The Ising ferromagnet in a field on the triangular lattice with second neighbours, from its Lee–Yang zeros

The infinite triangular lattice with second neighbours has a site at each integer (r₁,r₂). Bonds join sites that differ by (1,0), (0,1), (1,−1), (1,1), (2,−1) or (1,−2). Relative to all spins up, each bond of unlike spins has weight u = e^(−2βJ) = 5/6, and each down spin z = e^(−2βh) = 1/3. Bound p = lim (ln Z)/N per site.

Bounds are rounded outwards (lower ones down, upper ones up), and the table's gaps come from the printed numbers.

By Lee and Yang all zeros lie at z = e^(iθ), so p is the mean of g(x) = ½ ln(4/9 + (1/3)x) over x = 2 − 2cos θ in [0, 4], and g's derivatives alternate in sign. The cluster expansion p = Σ bₖzᵏ gives cₖ = ⟨cos kθ⟩ = −k bₖ, and then ⟨x⟩ = 2 − 2c₁, ⟨x²⟩ = 6 − 8c₁ + 2c₂, and so on.

A cell has one site of coordination 12, six bonds, ten triangles and 51 four-rings. Expanding the density of down spins on Weitz's tree of self-avoiding walks gives:
b₁ = u¹², so c₁ ≈ −0.1122
b₂ = 6u²² − (13/2)u²⁴, so c₂ ≈ −0.05384
b₃ = 10u³⁰ + 36u³² − 114u³⁴ + (205/3)u³⁶, so c₃ ≈ −0.03675
b₄ = 5u³⁶ + 33u³⁸ + 111u⁴⁰ + 12u⁴² − 1374u⁴⁴ + 2091u⁴⁶ − (3513/4)u⁴⁸, so c₄ ≈ −0.02891
b₅ = 12u⁴² + 39u⁴⁴ + 156u⁴⁶ + 337u⁴⁸ + 234u⁵⁰ − 3354u⁵² − 10134u⁵⁴ + 39003u⁵⁶ − 38916u⁵⁸ + (63116/5)u⁶⁰, so c₅ ≈ −0.02451

For k = 0, 1, …, the moments mₖ = ⟨xᵏ⟩ begin 1, then about 2.22431, 6.78958, 22.7921, 80.0768, 288.963. The means of (4 − x)xᵏ begin about 1.77569, 2.10768, 4.36617, 11.0918, 31.3443. These means, and the rules and series below, use the unrounded cₖ.

A Gauss, Radau or Lobatto rule replaces the spectrum by a few weighted nodes with the same moments up to order K, fixing none, one or both ends of x's range as nodes. The others are the roots of a polynomial that is orthogonal under the weight which vanishes at those ends. The rule integrates a Hermite interpolant of g, whose remainder has one sign, so rules with a node at 0 give lower bounds and the others upper bounds.
K = 1: Lobatto gives 0.4439 g(0) + 0.55608 g(4) ≈ −0.17999 + 0.15997, so p ≥ −0.021.
   Gauss gives g(2.224), so p ≤ 0.086.
K = 2: Radau gives 0.2713 g(0) + 0.7287 g(3.052) ≈ −0.110 + 0.138, so p ≥ 0.028.
   Radau gives 0.6312 g(1.187) + 0.3688 g(4) ≈ −0.0550 + 0.1061, so p ≤ 0.052.
K = 3: Lobatto gives 0.1896 g(0) + 0.5276 g(2.072) + 0.2828 g(4) ≈ −0.0769 + 0.0334 + 0.0814, so p ≥ 0.0379.
   Gauss, from the roots of x² − 4.1748x + 2.4965, gives 0.4498 g(0.7233) + 0.550186 g(3.45149) ≈ −0.08491 + 0.12842, so p ≤ 0.0436.

Gaps are relative to the last row's midpoint, p ≈ 0.0409.
K | p ≥ | p ≤ | gap/p
4 | 0.0401 | 0.0417 | 3.9%
5 | 0.04072 | 0.04114 | 1.0%
These rules and 5 exact moments took 0.9 s. Up to K = 1 the lower rules don't beat the trivial p ≥ 0. The cluster expansion begins with about 0.03739 + 0.002991 + 0.0004537 + 8.924×10⁻⁵ ≈ 0.04092. Over a range of z, until the bounds grow wide, K = 5 gives:
z | p ≥ | p ≤
1/10 | 0.011497 | 0.011499
1/4 | 0.029907 | 0.029983
1/3 | 0.04072 | 0.04114
1/2 | 0.0626 | 0.0671

The magnetization is M = ⟨(8/9)/(4/9 + (1/3)x)⟩. That function's derivatives have the opposite signs, so the K = 5 rules swap sides and give 0.9073 ≤ M ≤ 0.9122. Using only |cₖ| ≤ 1 beyond order 5 would leave a gap of 0.00064 in p, 1.5 times the one in the row K = 5.